Contact forces on a line: energy bounds for ABCD with masses 4 : 4 : 1 : 1

Particles on a continuous line, at zero total momentum, have H = Σpᵢ²/2mᵢ − Σgᵢⱼ δ(xᵢ − xⱼ), with ħ = 1, masses m_A = 4, m_B = 4, m_C = 1 and m_D = 1, and couplings g_AB = 1, g_AC = 0, g_AD = 0, g_BC = 1, g_BD = 1 and g_CD = 2. Bound the bottom E of the spectrum of ABCD, and test its stability.

Bounds given as decimals are rounded outwards (lower ones down, upper ones up), and decimal values of ε down. Percentages come from the printed numbers.

Pairs. If the kinetic energy is shared out as Σaᵢⱼpᵢⱼ², with pᵢⱼ conjugate to xᵢ − xⱼ, each attractive pair contributes at least −g²/4a. With μ the reduced mass, the naive a = 1/(6μ) drops the pairs' overall motion, and Hall and Post's a = (mᵢ + mⱼ)/(2μΣm) does not. Their optimized version also mixes spectators' momenta into each pᵢⱼ (particles are numbered alphabetically). Percentages are gaps to the best upper bound, relative to its size.
The attractive pairs AB, BC, BD and CD get a = (1/12, 5/24, 5/24, 1/3) and E ≥ −3 − 6/5 − 6/5 − 3 = −42/5 (144%), or a = (1/5, 5/16, 5/16, 1/5) and E ≥ −5/4 − 4/5 − 4/5 − 5 = −157/20 (128%). With p₁₂ = (p₁ − p₂)/2 − (29/124)(p₃ + p₄), p₂₃ = (p₂ − p₃)/2 + (14/37)p₁ + (32/407)p₄, p₂₄ = (p₂ − p₄)/2 + (14/37)p₁ + (32/407)p₃ and p₃₄ = (p₃ − p₄)/2, the shares can be a = (0.2395, 0.3544, 0.3544, 0.7626), rounded down, and E ≥ −3.766 (9.5%).

Orderings. Cut space into the orderings of the particles, and split each contact's g into shares y and y′ for the two orderings that meet there. In one ordering, give the particles numbers u that step up by y from left to right. Completing the squares |∂ᵢΨ + 2mᵢuᵢΨ|², with Σmu shifted to 0, absorbs those shares and leaves the energy ε = −2[Σmu² − (Σmu)²/Σm], so E ≥ min ε. One choice is y = g/2. Another is Barta's, 2mᵢuᵢ = −∂ᵢ ln ψ for ψ = exp(−Σκᵢⱼ|xᵢ − xⱼ|) with κ = μg, and then ε is ψ's local energy. Mirror images are counted together.
Here κ = 2 (AB), 0 (AC), 0 (AD), 4/5 (BC), 4/5 (BD) and 1 (CD).
ordering | ε for y = g/2 | 2mu from ψ | its ε
ABCD | −7 | −2, 2/5, −1/5, 9/5 | −54/25
ABDC | −7 | −2, 2/5, −1/5, 9/5 | −54/25
ACBD | −11/5 | −2, −9/5, 2, 9/5 | −106/25
ACDB | −51/5 | −2, −9/5, 1/5, 18/5 | −94/25
ADBC | −11/5 | −2, −9/5, 2, 9/5 | −106/25
ADCB | −51/5 | −2, −9/5, 1/5, 18/5 | −94/25
BACD | −19/5 | −18/5, 2, −1/5, 9/5 | −94/25
BADC | −19/5 | −18/5, 2, −1/5, 9/5 | −94/25
BCAD | −6/5 | −18/5, −1/5, 2, 9/5 | −94/25
BDAC | −6/5 | −18/5, −1/5, 2, 9/5 | −94/25
CABD | −11/5 | −9/5, −2, 2, 9/5 | −106/25
CBAD | −11/5 | −9/5, −2, 2, 9/5 | −106/25
Halving is limited by ACDB, where u = (0, 0, 1, 3/2) and E ≥ −2[10 − 7²/10] = −51/5 (197%). Barta's choice is limited by ACBD, and gives E ≥ −106/25 (23%).

Best shares. Maximizing min ε, with y + y′ ≥ g at each contact, is a convex problem, whose solution is rounded here. The last column compares its multipliers with the orderings' probabilities in the best one-term trial state, each rounded so that they add up to 1.
ordering | y | ε | probability
ABCD | 0.393, 0.065, 1 | −3.474 | 0.117 / 0.147
ABDC | 0.393, 0.065, 1 | −3.474 | 0.117 / 0.147
ACBD | −0.497, 0.935, 0.7 | −3.474 | 0.084 / 0.075
ACDB | −0.634, 1, 0.3 | −3.473 | 0.045 / 0.041
ADBC | −0.497, 0.935, 0.7 | −3.474 | 0.084 / 0.075
ADCB | −0.634, 1, 0.3 | −3.473 | 0.045 / 0.041
BACD | 0.607, −0.245, 1 | −3.472 | 0.098 / 0.096
BADC | 0.607, −0.245, 1 | −3.472 | 0.098 / 0.096
BCAD | 0.426, 0.245, 0.634 | −3.473 | 0.049 / 0.050
BDAC | 0.426, 0.245, 0.634 | −3.473 | 0.049 / 0.050
CABD | 0.497, 0.5, 0.574 | −3.473 | 0.107 / 0.091
CBAD | 0.574, 0.5, 0.497 | −3.473 | 0.107 / 0.091
So E ≥ −3.474, and with six decimals in y, E ≥ −3.473 (1.0%, 0.1 s).

Upper bounds. The state exp(−Σ c × gap between neighbours) is continuous if each rate c depends only on the two groups that the gap separates, and an ordering then has weight Π1/c, as does its mirror image.
Barta's ψ has c = 2 (A|BCD), 18/5 (B|ACD), 9/5 (C|ABD), 9/5 (D|ABC), 8/5 (AB|CD), 19/5 (AC|BD) and 19/5 (AD|BC), and the weighted mean of its ε gives E ≤ −218/65. Rates (2.3, 3.5, 1.9, 1.9, 1.9, 3.7, 3.7) give −3.403, and a sum of six such terms gives −3.438 (4.0 s).

Result. The same method bounds the fragments, whose energies are the break-up thresholds. For the whole cluster, −3.473 ≤ E ≤ −3.438. The thresholds obey E(BCD) ≥ −2.402, E(CD) + E(AB) ≥ −2.000, E(ABC) ≥ −1.431 and E(ABD) ≥ −1.431, and the rest are no lower than the last, so ABCD is stable by at least 1.0.